Density-matrix bounds for singlet BeS as its bond stretches, (6e, 7o)

The bond length is set to r = 1.5, 1.75, 2.1, 2.5, 3, 3.5 and 4.4 Å. At each point H is the Coulomb Hamiltonian of 6 electrons in the 7 natural orbitals of a ¹A₁ CASSCF/def2-SVP solution, with 7 inner orbitals (5 a₁, 1 b₁, 1 b₂) kept full. This finite model is defined by its integrals in double precision, and its lower bounds say nothing about the continuum.

Orbitals at 1.75 Å (C2v labels; main atomic weights; outer means beyond the valence shells):
1 (b₁), 2 (b₂): π; S 3p 87%, Be 2p 13%
3 (a₁): σ; S 3p 69%, S 3s 17%
4 (b₁), 5 (b₂): π*; Be 2p 72%, S 3p 12%, non-valence 16%
6 (a₁): partly outer Be sσ
7 (a₁): outer S dδ

E(r) is H's lowest singlet eigenvalue, in millihartree (mEh) from −411.975 hartree. The correlation energy will mean its depth below the restricted Hartree–Fock solution of H that is reached from Φ, the closed-shell determinant of these orbitals with most weight in that state. How do the lower bounds hold up along this path, and do MP2 or coupled cluster fall below them?

Energy bounds are rounded outwards (lower ones down, upper ones up), and MP2, CCSD and CCSD(T) energies towards E. The bounds' gaps, and the percentages that follow, come from the printed numbers.

⟨H⟩ is linear in the one- and two-electron density matrices (the moments), so its minimum under conditions that every state obeys is a lower bound, here certified in interval arithmetic. The minimizing moments are called the optimum. With annihilators a, occupations n = a†a and their total N, ⟨B†B⟩ ≥ 0 for any linear combination B of monomials aa (D), a†a† (Q) or a†a (G). For aaa (T1) or a†aa (T2), the three-electron terms cancel in ⟨B†B + BB†⟩ ≥ 0. The moments are spin-invariant, and obey the sum rules ⟨X(N − 6)⟩ = ⟨XS_z⟩ = 0 for X = 1 or a†a.

Full CI gives the trial state Ψ (¹A₁), which is numerically exact, so the gaps below are the lower bounds' own slack.
r | natural occupations | weight of Φ | correlation energy | E ≤
1.5 Å | 1.97 1.97 1.96 0.03 0.03 0.02 0.01 | 0.95 | 68.8 | −26.373
1.75 Å | 1.96 1.96 1.96 0.04 0.04 0.03 0.01 | 0.94 | 75.2 | −75.285
2.1 Å | 1.94 1.94 1.91 0.08 0.06 0.06 0.01 | 0.90 | 87.5 | −44.971
2.5 Å | 1.92 1.92 1.84 0.17 0.08 0.08 0.01 | 0.85 | 84.9 | 11.911
3 Å | 1.83 1.83 1.77 0.35 0.11 0.11 0.01 | 0.73 | 61.8 | 61.10
3.5 Å | 1.83 1.70 1.70 0.58 0.08 0.08 0.01 | 0.65 | 60.5 | 73.194
4.4 Å | 1.84 1.67 1.67 0.66 0.08 0.08 0.01 | 0.61 | 64.6 | 74.297

Lower bounds, with each gap as a share of the correlation energy:
r | DQ | DQG | DQG+T1 | DQG+T1+T2
1.5 Å | −321 (428%) | −38.94 (18%) | −30.09 (5.4%) | −26.627 (0.37%)
1.75 Å | −406 (440%) | −88.50 (18%) | −79.31 (5.4%) | −75.658 (0.50%)
2.1 Å | −441 (453%) | −56.82 (14%) | −51.29 (7.2%) | −45.731 (0.87%)
2.5 Å | −493 (595%) | −0.88 (15%) | 3.08 (10%) | 10.253 (2.0%)
3 Å | −657 (1162%) | 46.79 (23%) | 50.80 (17%) | 58.47 (4.3%)
3.5 Å | −781 (1412%) | 66.59 (11%) | 69.49 (6.1%) | 72.547 (1.1%)
4.4 Å | −918 (1536%) | 72.10 (3.4%) | 73.778 (0.80%) | 74.260 (0.057%)
mean seconds | 0.1 | 0.2 | 0.4 | 1.6

Next is the DQG optimum, uncertified. An eigenvalue is the least value of a condition's mean square over B with coefficients of norm 1 (– if above −10⁻⁵). At 3 Å, 3.5 Å and 4.4 Å another singlet is so close that the optimum may resemble a mixture of states.
r | DQG gap | largest difference from Ψ's occupations | T1 eigenvalue | T2 eigenvalue | gap closed by T1
1.5 Å | 12.567 | 0.0095 | −0.0090 | −0.013 | 70%
1.75 Å | 13.215 | 0.010 | −0.0072 | −0.011 | 70%
2.1 Å | 11.849 | 0.014 | −0.010 | −0.013 | 47%
2.5 Å | 12.791 | 0.035 | −0.018 | −0.023 | 31%
3 Å | 14.31 | 0.065 | −0.020 | −0.041 | 28%
3.5 Å | 6.604 | 0.095 | −0.021 | −0.042 | 44%
4.4 Å | 2.197 | 0.066 | −0.027 | −0.040 | 76%

At 1.75 Å, Ψ has the leading weights |2220000⟩ 0.942, |1121100⟩ 0.0091, |1211010⟩ 0.0083 (digits are occupations of that point's natural orbitals, in order). The DQG optimum violates T1, for example on orbitals 1, 2 [π] and 7 [outer S dδ]. For B = a₇↑a₂↑a₁↑ (braces are anticommutators), {B†, B} = n₁↑n₂↑n₇↑ + (1−n₁↑)(1−n₂↑)(1−n₇↑) = 1 − n₁↑ − n₂↑ − n₇↑ + n₁↑n₂↑ + n₁↑n₇↑ + n₂↑n₇↑ has the mean 0.002 in Ψ, but −0.002 in that optimum. Alone, this inequality gives E ≥ −88.22, closing 2.1% of the gap.

That optimum also violates T2, for example on orbitals 2 [π], 4 [π*] and 7 [outer S dδ]. Take B₁ = a†₄↓a₇↑a₂↓ and B₂ = a†₄↑a₇↑a₂↑.
rounded mean of | Ψ | DQG
{B₁†, B₁} = n₂↓(1−n₄↓)n₇↑ + (1−n₂↓)n₄↓(1−n₇↑) = n₄↓ − n₂↓n₄↓ + n₂↓n₇↑ − n₄↓n₇↑ | 0.0047 | 0.0017
{B₂†, B₂} = n₂↑(1−n₄↑)n₇↑ + (1−n₂↑)n₄↑(1−n₇↑) | 0.0043 | 0.0015
{B₁†, B₂} = −[n₇↑ + (1−n₇↑)]a†₂↓a†₄↑a₄↓a₂↑ = −a†₂↓a†₄↑a₄↓a₂↑ | −0.0011 | −0.0044
In the last column the cross term's size exceeds the Cauchy–Schwarz limit √(0.0017×0.0015) = 0.0016. For B = B₁ + B₂, ⟨B†B + BB†⟩ = 0.0017 + 0.0015 − 2×0.0044 = −0.0056, against 0.0068 in Ψ. Alone, this 2×2 block gives E ≥ −88.34, closing 1.2% of the gap.

At 3 Å, where the DQG gap is largest in mEh, Ψ has the leading weights |2220000⟩ 0.730, |2111010⟩ 0.053, |1211100⟩ 0.053. The DQG optimum violates T1, for example on orbitals 3 [σ], 4 [σ*] and 5, 6 [Be 2pπ]. Take B₁ = a₆↓a₆↑a₅↑, B₂ = a₅↑a₄↓a₄↑ and B₃ = a₅↑a₃↓a₃↑.
rounded mean of | Ψ | DQG
{B₁†, B₁} = n₅↑n₆↑n₆↓ + (1−n₅↑)(1−n₆↑)(1−n₆↓) = 1 − n₅↑ − n₆↑ − n₆↓ + n₅↑n₆↑ + n₅↑n₆↓ + n₆↑n₆↓ | 0.860 | 0.857
{B₂†, B₂} = n₄↑n₄↓n₅↑ + (1−n₄↑)(1−n₄↓)(1−n₅↑) | 0.759 | 0.732
{B₃†, B₃} = n₃↑n₃↓n₅↑ + (1−n₃↑)(1−n₃↓)(1−n₅↑) | 0.041 | 0.069
{B₁†, B₂} = [n₅↑ + (1−n₅↑)]a†₆↑a†₆↓a₄↓a₄↑ = a†₆↑a†₆↓a₄↓a₄↑ | 0.016 | 0.033
{B₁†, B₃} = [n₅↑ + (1−n₅↑)]a†₆↑a†₆↓a₃↓a₃↑ = a†₆↑a†₆↓a₃↓a₃↑ | −0.119 | −0.127
{B₂†, B₃} = [n₅↑ + (1−n₅↑)]a†₄↑a†₄↓a₃↓a₃↑ = a†₄↑a†₄↓a₃↓a₃↑ | −0.108 | −0.207
For B = B₁ + 2B₂ + 7B₃, the last column gives ⟨B†B + BB†⟩ = 0.857 + 4×0.732 + 49×0.069 + 4×0.033 − 14×0.127 − 28×0.207 = −0.276, against 1.279 in Ψ. Alone, this 3×3 block gives E ≥ 46.88, closing 0.6% of the gap.

That optimum also violates T2, for example on orbitals 1, 2 [S 3pπ], 3 [σ], 4 [σ*] and 5, 6 [Be 2pπ]. Take B₁ = a†₅↓a₃↑a₁↑, B₂ = a†₆↓a₃↑a₂↑ and B₃ = a†₃↓a₄↑a₃↑.
rounded mean of | Ψ | DQG
{B₁†, B₁} = n₁↑n₃↑(1−n₅↓) + (1−n₁↑)(1−n₃↑)n₅↓ = n₅↓ + n₁↑n₃↑ − n₁↑n₅↓ − n₃↑n₅↓ | 0.805 | 0.804
{B₂†, B₂} = n₂↑n₃↑(1−n₆↓) + (1−n₂↑)(1−n₃↑)n₆↓ | 0.805 | 0.804
{B₃†, B₃} = n₃↑(1−n₃↓)n₄↑ + (1−n₃↑)n₃↓(1−n₄↑) | 0.019 | 0.003
{B₁†, B₂} = −[n₃↑ + (1−n₃↑)]a†₁↑a†₆↓a₅↓a₂↑ = −a†₁↑a†₆↓a₅↓a₂↑ | −0.005 | −0.007
{B₁†, B₃} = [n₃↑ + (1−n₃↑)]a†₁↑a†₃↓a₅↓a₄↑ = a†₁↑a†₃↓a₅↓a₄↑ | −0.060 | −0.061
{B₂†, B₃} = [n₃↑ + (1−n₃↑)]a†₂↑a†₃↓a₆↓a₄↑ = a†₂↑a†₃↓a₆↓a₄↑ | 0.060 | 0.061
For B = B₁ − B₂ + 9B₃, the last column gives ⟨B†B + BB†⟩ = 0.804 + 0.804 + 81×0.003 + 2×0.007 − 18×0.061 − 18×0.061 = −0.331, against 0.999 in Ψ. Alone, this 3×3 block gives E ≥ 46.81, closing 0.1% of the gap.

At 4.4 Å, Ψ has the leading weights |2220000⟩ 0.612, |2022000⟩ 0.151, |2202000⟩ 0.151. The DQG optimum violates T1, for example on orbitals 1 [Be 2sσ] and 5, 6 [Be 2pπ]. Take B₁ = a₆↓a₆↑a₅↑ and B₂ = a₅↑a₁↓a₁↑.
rounded mean of | Ψ | DQG
{B₁†, B₁} = n₅↑n₆↑n₆↓ + (1−n₅↑)(1−n₆↑)(1−n₆↓) = 1 − n₅↑ − n₆↑ − n₆↓ + n₅↑n₆↑ + n₅↑n₆↓ + n₆↑n₆↓ | 0.918 | 0.905
{B₂†, B₂} = n₁↑n₁↓n₅↑ + (1−n₁↑)(1−n₁↓)(1−n₅↑) | 0.041 | 0.030
{B₁†, B₂} = [n₅↑ + (1−n₅↑)]a†₆↑a†₆↓a₁↓a₁↑ = a†₆↑a†₆↓a₁↓a₁↑ | −0.194 | −0.195
In the last column the cross term's size exceeds the Cauchy–Schwarz limit √(0.905×0.030) = 0.165. For B = B₁ + 4B₂, ⟨B†B + BB†⟩ = 0.905 + 16×0.030 − 8×0.195 = −0.175, against 0.022 in Ψ. Alone, this 2×2 block, the better of two tried, gives E ≥ 72.996, closing 41% of the gap.

MP2, CCSD (iterated from the CISD amplitudes) and CCSD(T) are floating-point values for the same H, on the restricted Hartree–Fock solution that Φ relaxes to. A ? means that the printed bounds do not decide. Unmarked values lie above E.
r | HOMO–LUMO gap (hartree) | MP2 | CCSD | CCSD(T)
1.5 Å | 0.72 | −16.8 | −25.85 | −26.08
1.75 Å | 0.62 | −68.2 | −74.23 | −74.83
2.1 Å | 0.41 | −37.6 | −40.8 | −44.16
2.5 Å | 0.34 | 45.2 | 16.2 | 13.15
3 Å | 0.32 | 99.3 | 61.62 | 61.10 ?
3.5 Å | 0.29 | 112.9 | 74.24 | 73.86
4.4 Å | 0.27 | 118.1 | 74.79 | 74.72
None of the values shown falls below a lower bound.

One point's lower bound and another's upper bound enclose E(4.4 Å) − E(1.75 Å), which the trial energies put at 149.582.
conditions | at least | at most | width over that
DQG | 72.10 − (−75.285) = 147.385 | 74.297 − (−88.50) = 162.797 | 10%
DQG+T1 | 73.778 − (−75.285) = 149.063 | 74.297 − (−79.31) = 153.607 | 3.0%
DQG+T1+T2 | 74.260 − (−75.285) = 149.545 | 74.297 − (−75.658) = 149.955 | 0.27%
DQG proves that 1.75 Å is the lowest of these points in this orbital space, whereas DQ cannot rule out 1.5 Å, 2.1 Å, 2.5 Å, 3 Å, 3.5 Å or 4.4 Å.